Replacing the long-range repulsion in an 11-dot piece of the triangular lattice by a short-range lower bound

The dots, with one orbital each, lie on a triangular grid:

   1
 2   3       4
   5   6   7   8
 9  10
  11

The 17 nearest-neighbour bonds are 1–2–3, 5–6–7–8, 9–10–11, 1–3, 2–5, 3–5, 3–6, 4–7, 4–8, 5–9, 5–10, 6–10 and 9–11. The Hamiltonian is H = −t Σ hᵢⱼ + U Σ nᵢ↑nᵢ↓ + Σ Vᵢⱼnᵢnⱼ, where hᵢⱼ = Σσ (c†ᵢσ cⱼσ + h.c.) hops along a bond. Here t = 1 and U = 8, so energies are in units of t. The last sum has each pair of dots once. At r spacings apart, Vᵢⱼ is 3/r rounded to 0.01.

E₀ is the lowest energy of this finite extended Hubbard model with three electrons. How much of the repulsion can a short-range model keep, while staying below it as an operator?

Bounds are rounded outwards (lower ones down, upper ones up), and the uniform repulsion W is rounded down. Errors come from the printed numbers.

Up to one-body terms the repulsion is ½Σᵢⱼ Vᵢⱼnᵢnⱼ, with Vᵢᵢ = U. Some of its rows are:
dot 1: 8.00, 3.00, 3.00, 1.13, 1.73, 1.50, 1.13, 0.87, 1.13, 1.13, 0.87
dot 2: 3.00, 8.00, 3.00, 1.00, 3.00, 1.73, 1.13, 0.83, 1.73, 1.50, 1.13
dot 3: 3.00, 3.00, 8.00, 1.50, 3.00, 3.00, 1.73, 1.13, 1.50, 1.73, 1.13
dot 4: 1.13, 1.00, 1.50, 8.00, 1.13, 1.73, 3.00, 3.00, 0.87, 1.13, 0.83
dot 5: 1.73, 3.00, 3.00, 1.13, 8.00, 3.00, 1.50, 1.00, 3.00, 3.00, 1.73
dot 6: 1.50, 1.73, 3.00, 1.73, 3.00, 8.00, 3.00, 1.50, 1.73, 3.00, 1.50

Put xᵢ = nᵢ − ρᵢ, with ρ = (0.22, 0.27, 0.28, 0.33, 0.3, 0.15, 0.25, 0.41, 0.28, 0.29, 0.22) rounded from the density of H's numerical ground state and adjusted so that Σxᵢ = 0; all eigenvalues below are on such neutral vectors. If V − W is positive semidefinite on them, dropping ½x·(V − W)x can only lower the energy. This is Onsager's argument, and it leaves the repulsion W and a one-body potential. The simpler model's ground state, tried in the full H, also gives an upper bound. A uniform on-site W can be as large as V's least eigenvalue, 3.891, whose charge pattern is (0.05, 0.16, −0.35, 0.09, −0.19, 0.68, −0.44, 0.13, 0.15, −0.33, 0.05). With W = 3.89, the dropped term's mean in H's numerical ground state is spread over V's eigenvectors as follows.

eigenvalue v | ⟨x²⟩ along it | ½(v − 3.89)⟨x²⟩
3.891 | 0.2194 | 0.0001
3.930 | 0.2723 | 0.005
4.732 | 0.2856 | 0.120
4.786 | 0.2397 | 0.107
4.797 | 0.2911 | 0.132
5.024 | 0.3441 | 0.195
5.823 | 0.2312 | 0.223
7.275 | 0.1878 | 0.318
10.110 | 0.1030 | 0.320
11.498 | 0.0194 | 0.074

A small semidefinite program then chooses, for each of two ranges, a W that is positive semidefinite on neutral vectors and makes that mean nearly least, and V − W ⪰ 0 is checked exactly after rounding. The table has each entry where some W isn't 0.

dot or pair | V | W on-site | W up to one bond
1 | 8.00 | 4.15 | 6.95
2 | 8.00 | 4.85 | 6.22
3 | 8.00 | 4.22 | 6.13
4 | 8.00 | 4.93 | 4.67
5 | 8.00 | 2.88 | 5.08
6 | 8.00 | 2.84 | 5.73
7 | 8.00 | 4.40 | 4.90
8 | 8.00 | 4.91 | 5.52
9 | 8.00 | 4.84 | 6.23
10 | 8.00 | 4.35 | 5.87
11 | 8.00 | 4.10 | 6.94
1–2 | 3.00 | 0 | 1.80
1–3 | 3.00 | 0 | 1.72
2–3 | 3.00 | 0 | 1.44
2–5 | 3.00 | 0 | 0.81
3–5 | 3.00 | 0 | 0.81
3–6 | 3.00 | 0 | 0.98
4–7 | 3.00 | 0 | 0.02
4–8 | 3.00 | 0 | 0.27
5–6 | 3.00 | 0 | 0.61
5–9 | 3.00 | 0 | 0.81
5–10 | 3.00 | 0 | 0.75
6–7 | 3.00 | 0 | 0.97
6–10 | 3.00 | 0 | 0.93
7–8 | 3.00 | 0 | 0.41
9–10 | 3.00 | 0 | 1.38
9–11 | 3.00 | 0 | 1.79
10–11 | 3.00 | 0 | 1.59

Each interacting model's energy is certified by Cholesky factorization in every spin sector, in about 0.04 s. The best determinant found gives −3.779, which is 0.240 above the last row's upper bound. Errors are measured from that bound, as shares of this correlation energy.

W | largest eigenvalue of V − W | dropped term's mean in H's state | Σ⟨nᵢ↑nᵢ↓⟩ in the simpler model | E₀ ≥ | E₀ ≤ | lower bound's error
none (Hartree) | 11.50 | 5.762 | 0.23 | −10.462 | −1.607 | 2685%
uniform on-site | 7.61 | 1.494 | 0.05 | −5.634 | −3.856 | 673%
on-site | 6.96 | 1.079 | 0.06 | −5.271 | −3.803 | 522%
up to one bond | 4.85 | 0.246 | 0.03 | −4.274 | −4.009 | 106%
all of V | 0.00 | 0.000 | 0.03 | −4.020 | −4.019 | –

Cutting V off in the fluctuations x, while keeping the one-body potential, isn't safe. Taking U alone or U and the bonds' Vᵢⱼ as W leaves least eigenvalues of −4.11 and −4.20 in V − W, and gives energies of about −1.088 and −3.807, both above E₀.